Order of two Bloch levels at k = (1, 0, 0) in a body-centred tetragonal lattice with space group I4mm

A particle in the infinite continuum has H = −∇² + V, with

V = −C₁ − 0.6 C₂ − 0.3 C₃
C₁ = cos x cos y
C₂ = cos x cos z + cos y cos z
C₃ = sin 2z

The coordinates are the phases bᵢ·r of the conventional cell's reciprocal basis, so ∇² = ∂x² + ∂y² + 1.5∂z², with energies in units of ħ²b₁²/2m. Reciprocal vectors G = (h, j, l) have integer entries with h + j + l even, and |G|² = h² + j² + 1.5l².

At Bloch vector k = (1, 0, 0), sector A is even under (x, y, z) → (−x, y, z), and odd under (−y, −x, z). Sector B is even under (−x, y, z) and (−y, −x, z). Bound their lowest levels, E_A and E_B, and Δ = E_B − E_A.

Bounds are rounded outwards (lower ones down, upper ones up). Percentages, and bounds on Δ for this V, come from the printed numbers.

Term by term V ≥ −(1×1 + 0.6×2 + 0.3×1) = −2.5, and subdividing the cell proves V ≥ v = −2.33.

Sector A has symmetrized waves of kinetic energy 1, 5, 5.5, …, of which eight are needed.

function | kinetic energy t | mean square
f₁ = cos x − cos y | 1 | 1
f₂ = cos 2x cos y − cos x cos 2y | 5 | 1/2
f₃ = cos 2x cos z − cos 2y cos z | 5.5 | 1/2
f₄ = cos x sin 2z − cos y sin 2z | 7 | 1/2
f₅ = cos 3x − cos 3y | 9 | 1
f₆ = cos 2x cos y sin 2z − cos x cos 2y sin 2z | 11 | 1/4
f₇ = cos 3x cos y cos z − cos x cos 3y cos z | 11.5 | 1/4
f₈ = cos 3x cos 2y − cos 2x cos 3y | 13 | 1/2

C₁f₁ = −(1/2) f₁ + (1/2) f₂
C₂f₁ = (1/2) f₃
C₃f₁ = f₄
Vf₁ = 0.5 f₁ − 0.5 f₂ − 0.3 f₃ − 0.3 f₄
C₁f₂ = (1/4) f₁ − (1/4) f₂ + (1/4) f₅ + (1/4) f₈
C₂f₂ = (1/2) f₃ + (1/2) f₇
C₃f₂ = f₆
Vf₂ = −0.25 f₁ + 0.25 f₂ − 0.3 f₃ − 0.25 f₅ − 0.3 f₆ − 0.3 f₇ − 0.25 f₈

So f₁ has energy θ = 1 + 0.5 = 1.5, and squared couplings (after normalization) w₂ = 0.5²/2 = 0.125, w₃ = 0.3²/2 = 0.045 and w₄ = 0.3²/2 = 0.045. Orthogonal to f₁ and f₂, H ≥ t + v ≥ 5.5 − 2.33 = 3.17. So E = 1.419 is a lower bound if the Schur complement of H − E on f₁ and f₂ is nonnegative. Each other function lowers that by at most the product of its couplings over t + v − E, which leaves [[a, b], [b, c]], with
a = 0.081 − 0.045/1.751 − 0.045/3.251 ≥ 0.0414
c = 1.9155 − 0.045/1.751 − 0.0625/5.251 − 0.0225/7.251 − 0.0225/7.751 − 0.03125/9.251 ≥ 1.8685
|b| = |−0.25 − 0.045/1.751| ≤ 0.2757
As a > 0 and ac ≥ b², E_A ≥ 1.419. From above, f₁ + u f₂ has energy (1.5 − 0.5 u + 2.625 u²)/(1 + 0.5 u²), and u = 0.13 gives E_A ≤ 1.467.

Sector B starts at t = 1, 1.5, 1.5, …, of which nine are needed.

function | t | mean square
g₁ = cos x + cos y | 1 | 1
g₂ = cos z | 1.5 | 1/2
g₃ = sin z | 1.5 | 1/2
g₄ = cos x cos y cos z | 3.5 | 1/8
g₅ = cos 2x cos y + cos x cos 2y | 5 | 1/2
g₆ = cos 2x cos z + cos 2y cos z | 5.5 | 1/2
g₇ = cos x cos 2z + cos y cos 2z | 7 | 1/2
g₈ = cos x sin 2z + cos y sin 2z | 7 | 1/2
g₉ = sin 3z | 13.5 | 1/2

C₁g₁ = (1/2) g₁ + (1/2) g₅
C₂g₁ = g₂ + 2 g₄ + (1/2) g₆
C₃g₁ = g₈
Vg₁ = −0.5 g₁ − 0.6 g₂ − 1.2 g₄ − 0.5 g₅ − 0.3 g₆ − 0.3 g₈
C₁g₂ = g₄
C₂g₂ = (1/2) g₁ + (1/2) g₇
C₃g₂ = (1/2) g₃ + (1/2) g₉
Vg₂ = −0.3 g₁ − 0.15 g₃ − g₄ − 0.3 g₇ − 0.15 g₉

Here θ = 1 − 0.5 = 0.5, and w₂ = 0.6²/2 = 0.18, w₄ = 1.2²/8 = 0.18, w₅ = 0.5²/2 = 0.125, w₆ = 0.3²/2 = 0.045 and w₈ = 0.3²/2 = 0.045. Keeping g₁ and g₂, with E = −0.85 below 1.5 − 2.33:
a = 1.35 − 0.18/2.02 − 0.125/3.52 − 0.045/4.02 − 0.045/5.52 ≥ 1.206
c = 1.175 − 0.01125/0.02 − 0.125/2.02 − 0.045/5.52 − 0.01125/12.02 ≥ 0.541
|b| = |−0.3 − 0.15/2.02| ≤ 0.375
As a > 0 and ac ≥ b², E_B ≥ −0.85. From above, g₁ + u g₂ has energy (0.5 − 0.6 u + 0.75 u²)/(1 + 0.5 u²), and u = 0.52 gives E_B ≤ 0.35.

So far −2.317 ≤ Δ ≤ −1.069, which already puts B lower. Now let P project on a sector's n functions of least kinetic energy, listed above or not. Ritz's upper bound ignores the rest. Schur's lower bound keeps the couplings to them, but lowers V to −2.33 among them. Aronszajn's lowers W = V + 2.33 ≥ 0 to WP(PWP)⁻¹PW, and also bounds the second level, which Temple's inequality needs.

sector | n | Ritz (upper) | Schur | Aronszajn | Temple | (upper − best lower)/splitting | time
A | 1 | 1.50 | 1.36 | 1.37 | 1.33 | 10% | 7 ms
A | 4 | 1.453 | 1.438 | 1.438 | 1.437 | 1.2% | 4 ms
A | 9 | 1.44494 | 1.44458 | 1.44459 | 1.44411 | 0.028% | 4 ms
A | 21 | 1.4446592 | 1.4446574 | 1.4446574 | 1.4446492 | 0.00014% | 5 ms
B | 1 | 0.50 | −0.97 | −0.87 | no bound | 108% | 5 ms
B | 3 | 0.35 | −0.02 | 0.04 | −0.69 | 24% | 5 ms
B | 8 | 0.190 | 0.170 | 0.171 | 0.105 | 1.5% | 5 ms
B | 18 | 0.17593 | 0.17536 | 0.17537 | 0.17009 | 0.044% | 6 ms
B | 41 | 0.1754420 | 0.1754386 | 0.1754386 | 0.1753739 | 0.00027% | 8 ms

Hence −1.2692206 ≤ Δ ≤ −1.2692154, and B is lower. Among all the levels at this k (uncertified), E_A is band 5 and E_B is band 1.

First-order perturbation theory gives Δ = −1. Second order gives 1.5 − 0.125/4 − 0.045/4.5 − 0.045/6 ≈ 1.4513 for A, which is provably too high, by about 0.52% of |Δ|. For B it gives 0.5 − 0.18/0.5 − 0.18/2.5 − 0.125/4 − 0.045/4.5 − 0.045/6 ≈ 0.0193, which is provably too low, by about 12% of |Δ|.

With λV in place of V, the two unrounded second-order sums predict Δ ≈ −λ − 0.432 λ².

λ | predicted | certified Δ
−1 | 0.568 | [0.551, 0.552]
0.25 | −0.277 | [−0.274, −0.273]
0.5 | −0.608 | [−0.584, −0.583]
1 | −1.43 | [−1.27, −1.26]
2 | −3.73 | [−2.76, −2.75]
4 | −10.9 | [−5.47, −5.46]